17 particles with the logarithmic repulsion −ln r in a periodic 2D cell

17 identical classical particles lie in a periodic cell of area 17, which is a 1 : 2 rectangle. They and their images interact by v(r) = −ln r, in a uniform neutralizing background. Enclose e₀, the least value of the energy per particle e.

Bounds, including those on the frustration, are rounded outwards (lower ones down, upper ones up). Gaps come from the printed bounds.

The edges are 2.915, 5.831, and the wave exp(2πik·x) with indices (n₁ n₂) has k² = q/34, where q = 4n₁² + n₂². Take Ewald's split v = s + w with s = ½E₁(πr²), and let a hat denote the Fourier transform. Then e = b + ½ Σ s(r) + ½ Σ m ŵ(k). The first sum is over a particle's partners and images, averaged over particles, and the second over k ≠ 0, with m = |Σ exp(2πik·x)|²/289. The constant is b = [−ŝ(0) − w(0)]/2 = −0.6804863877. Both sums are nonnegative, so e₀ ≥ −0.6805.

A Bravais lattice fits if its reciprocal basis has integer indices with determinant ±17. The best found are:
basis | q | first three r (partners) | ½ Σ s | ½ Σ m ŵ | e, at most
(3 1) (1 6) | 37, 40 | 1.043 (2), 1.085 (2), 1.098 (2) | 0.009038937 | 0.011137997 | −0.660309453
(1 5) (3 −2) | 29, 40 | 0.924 (2), 1.085 (2), 1.383 (2) | 0.01284 | 0.01645 | −0.65119
(2 −3) (3 4) | 25, 52 | 0.857 (2), 1.237 (2), 1.249 (2) | 0.0174 | 0.0231 | −0.6399
(1 4) (3 −5) | 20, 61 | 0.767 (2), 1.339 (2), 1.383 (2) | 0.0307 | 0.0432 | −0.6065
None of 304 numerical descents beats the first.

Following Delsarte and Yudin, move a function g(x) = Σ g_k cos(2πk·x)/17 from the first sum to the second. Both stay nonnegative if g lies below s summed over images and g_k ≥ −ŵ(k), and the bound rises by [g₀ − g(0)]/2. Linear programs find g, and Taylor bounds on boxes prove the inequality. Gaps are relative to the 0.0202 between b and the upper bound. Unused waves have g_k = 0, so their ½ Σ m ŵ is dropped, which is listed for the best trial on the same scale. The relaxed (dual) optimum can give an unused wave an impossible m ≤ −0.002, and the first with k² < 5.5 is named.
q up to | waves | lower bound | gap | dropped | violated | seconds
9 | 16 | −0.6778 | 87% | 55% | m(1 3) = −0.65 | 0.2
20 | 36 | −0.6729 | 62% | 55% | m(0 5) = −0.38 | 0.2
37 | 58 | −0.6704 | 50% | 31% | m(0 7) = −0.17 | 0.5
73 | 120 | −0.6603928 | 0.41% | under 0.1% | m(2 8) = −0.085 | 0.6 (second of two passes)
113 | 178 | −0.66031106 | 0.0080% | under 0.1% | – | 0.9 (second of two passes)
169 | 270 | −0.660309480 | 0.00013% | under 0.1% | – | 1.2 (second of two passes)
So −0.660309480 ≤ e₀ ≤ −0.660309453. The smallest gaps also reflect the solver's tolerance, which tightens from row to row.

Some waves of the best certificate, with m averaged over those related by symmetry (uncertified; 0 means zero within the solvers' tolerance):
indices | number | q | k | ŵ | ŵ + g_k | m, relaxed | m, trial
(0 1) | 2 | 1 | 0.171 | 4.93 | 4.93 | 0 | 0
(0 2) | 2 | 4 | 0.343 | 0.935 | 0.924 | 0 | 0
(1 0) | 2 | 4 | 0.343 | 0.935 | 0.922 | 0 | 0
(1 4) | 4 | 20 | 0.767 | 0.0426 | 0.0248 | 0 | 0
(2 2) | 4 | 20 | 0.767 | 0.0426 | 0.0277 | 0 | 0
(0 5) | 2 | 25 | 0.857 | 0.0215 | 0.00784 | 0 | 0
(2 3) | 4 | 25 | 0.857 | 0.0215 | 0.00830 | 0 | 0
(1 5) | 4 | 29 | 0.924 | 0.0128 | 0.0018 | 0 | 0
(2 4) | 4 | 32 | 0.970 | 0.00879 | 7.1×10⁻⁷ | 0 | 0
(0 6) | 2 | 36 | 1.029 | 0.00540 | 3.3×10⁻⁷ | 0 | 0
(3 0) | 2 | 36 | 1.029 | 0.00540 | 6.4×10⁻⁷ | 0 | 0
(3 1) | 4 | 37 | 1.043 | 0.00479 | 0 | 0.50 | 0.50
(1 6) | 4 | 40 | 1.085 | 0.00336 | 0 | 0.50 | 0.50
(3 2) | 4 | 40 | 1.085 | 0.00336 | 2.8×10⁻⁷ | 0 | 0
(2 5) | 4 | 41 | 1.098 | 0.00299 | 0 | 0.50 | 0.50
(3 3) | 4 | 45 | 1.150 | 0.00188 | 2.3×10⁻⁷ | 0 | 0
(0 7) | 2 | 49 | 1.200 | 0.00119 | 0.00042 | 0 | 0
(2 6) | 4 | 52 | 1.237 | 0.000852 | 0.00095 | 0 | 0
(3 4) | 4 | 52 | 1.237 | 0.000852 | 0.00018 | 0 | 0
(1 7) | 4 | 53 | 1.249 | 0.000762 | 0.00052 | 0 | 0

The infinite triangular crystal has e = −0.660558714. This cell provably frustrates it, by between 0.000249 and 0.000250 per particle.